Five particles on a line with contact forces, of masses 1, 1, 1, 2 and 2

In the 1D continuum (ħ = 1), five particles with masses 1, 1, 1, 2 and 2 have
H = p₁²/2 + p₂²/2 + p₃²/2 + p₄²/4 + p₅²/4 − δ(x₁₄) − δ(x₁₅) − δ(x₂₄) − δ(x₂₅) − δ(x₃₄) − δ(x₃₅) − 3δ(x₄₅).
E is the bottom of the spectrum at zero total momentum, with no exchange symmetry imposed. Here xᵢⱼ = xᵢ − xⱼ.

Final and intermediate bounds are rounded outwards (lower ones down, upper ones up). Percentage gaps come from the printed bounds.

1. Pairs. If the momentum k is conjugate to a separation x, the lowest level of ak² − gδ(x) is −g²/(4a). A sum of such terms is at least the sum of their minima, and repulsions can be dropped. If each particle splits its kinetic energy equally among its attractive pairs, they get a = 5/16, 5/16, 5/16, 5/16, 5/16, 5/16, 1/8, and E ≥ −(6/(5/16) + 9/(1/8))/4 = −22.8.

2. Local energy. The kinks of ψ = exp(−(1/3)(2|x₁₄| + 2|x₁₅| + 2|x₂₄| + 2|x₂₅| + 2|x₃₄| + 2|x₃₅| + 9|x₄₅|)) cancel every δ. With the particles in a given order, ψ decays along each gap at a rate that sums the coefficients across it. Let Q = Σ (change of rate at a particle)²/(its mass). With rates in units of 1/3, Hψ/ψ = −(1/18)Q. Up to symmetry, with relative multiplicities marked ×, the orders are
12345 (×2): rates 4, 8, 12, 15; Q = 4² + 4² + 4² + 3²/2 + 15²/2 = 165
12435 (×2): rates 4, 8, 15, 15; Q = 4² + 4² + 7²/2 + 15²/2 = 169
12453 (×2): rates 4, 8, 15, 4; Q = 4² + 4² + 7²/2 + 11²/2 + 4² = 133
14235 (×2): rates 4, 15, 15, 15; Q = 4² + 11²/2 + 15²/2 = 189
14253: rates 4, 15, 15, 4; Q = 4² + 11²/2 + 11²/2 + 4² = 153
41235: rates 15, 15, 15, 15; Q = 15²/2 + 15²/2 = 225
By Barta's inequality the worst order, 41235, gives E ≥ −(1/18)·225 = −12.5.

3. The same ψ as a trial state. An order's weight is its relative multiplicity (1 unless marked) over the product of its rates:
Σ weights = 2/5760 + 2/7200 + 2/1920 + 2/13500 + 1/3600 + 1/50625 ≤ 0.0021124,
Σ weights·Q = 330/5760 + 338/7200 + 266/1920 + 378/13500 + 153/3600 + 225/50625 ≥ 0.31772,
so E ≤ −(1/18)·0.31772/0.0021124 ≤ −8.35.

Result: −12.5 ≤ E ≤ −8.35. Relative to the trial state's total binding, 8.35, the gaps are 173% (equal shares) and 49.7% (local energy). Orders equivalent to 41235 hold 0.94% of ψ², and those equivalent to 12453, with the largest weight, hold 49.3%.

The same argument bounds each pair of fragments. Their largest Q add up to one of these values, each shown for one split:
2345 and 1: 13²/2 + 13²/2 = 169
1235 and 4: 2² + 2² + 2² + 6²/2 = 30
345 and 12: 11²/2 + 11²/2 = 121
235 and 14: 2² + 2² + 4²/2 + 2² + 2²/2 = 22
123 and 45: 9²/2 + 9²/2 = 81
So the break-up threshold is at least −(1/18)·169 ≥ −9.39, which is too low for −8.35 to prove binding.

Second case. Five particles with masses 1, 1, 1, 2 and 2 have
H = p₁²/2 + p₂²/2 + p₃²/2 + p₄²/4 + p₅²/4 − δ(x₁₂) − δ(x₁₃) − 6δ(x₁₄) − 6δ(x₁₅) − δ(x₂₃) − 6δ(x₂₄) − 6δ(x₂₅) − 6δ(x₃₄) − 6δ(x₃₅) − 2δ(x₄₅).

1. Pairs. If each particle splits its kinetic energy equally among its pairs, they get a = 1/4, 1/4, 3/16, 3/16, 1/4, 3/16, 3/16, 3/16, 3/16, 1/8, and E ≥ −(3/(1/4) + 6·36/(3/16) + 4/(1/8))/4 = −299.

2. Local energy. The kinks of ψ = exp(−(1/2)(|x₁₂| + |x₁₃| + 8|x₁₄| + 8|x₁₅| + |x₂₃| + 8|x₂₄| + 8|x₂₅| + 8|x₃₄| + 8|x₃₅| + 4|x₄₅|)) cancel every δ. With rates in units of 1/2, Hψ/ψ = −(1/8)Q. Up to symmetry, with relative multiplicities marked ×, the orders are
12345 (×2): rates 18, 34, 48, 28; Q = 18² + 16² + 14² + 20²/2 + 28²/2 = 1368
12435 (×2): rates 18, 34, 30, 28; Q = 18² + 16² + 4²/2 + 2² + 28²/2 = 984
12453 (×2): rates 18, 34, 30, 18; Q = 18² + 16² + 4²/2 + 12²/2 + 18² = 984
14235 (×2): rates 18, 30, 30, 28; Q = 18² + 12²/2 + 2² + 28²/2 = 792
14253: rates 18, 30, 30, 18; Q = 18² + 12²/2 + 12²/2 + 18² = 792
41235: rates 28, 30, 30, 28; Q = 28²/2 + 2² + 2² + 28²/2 = 792
By Barta's inequality the worst order, 12345, gives E ≥ −(1/8)·1368 = −171.

3. The same ψ as a trial state.
Σ weights = 2/822528 + 2/514080 + 2/330480 + 2/453600 + 1/291600 + 1/705600 ≤ 0.000021630,
Σ weights·Q = 2736/822528 + 1968/514080 + 1968/330480 + 1584/453600 + 792/291600 + 792/705600 ≥ 0.020440,
so E ≤ −(1/8)·0.020440/0.000021630 = −36500/309 ≤ −118.1.

Result: −171 ≤ E ≤ −118.1. Relative to the trial state's total binding, 118.1, the gaps are 153% (equal shares) and 44.8% (local energy). Orders equivalent to 12345 hold 11.2% of ψ², and those equivalent to 12453, with the largest weight, hold 28.0%.

The same argument bounds each pair of fragments. Their largest Q add up to one of these values, each shown for one split:
2345 and 1: 17² + 15² + 12²/2 + 20²/2 = 786
1235 and 4: 10² + 8² + 6² + 24²/2 = 488
345 and 12: 16² + 4²/2 + 12²/2 + 1² + 1² = 338
235 and 14: 9² + 7² + 16²/2 + 8² + 8²/2 = 354
123 and 45: 2² + 2² + 4²/2 + 4²/2 = 24
So the break-up threshold is at least −(1/8)·786 ≥ −98.3, and the cluster is bound by at least 19.8.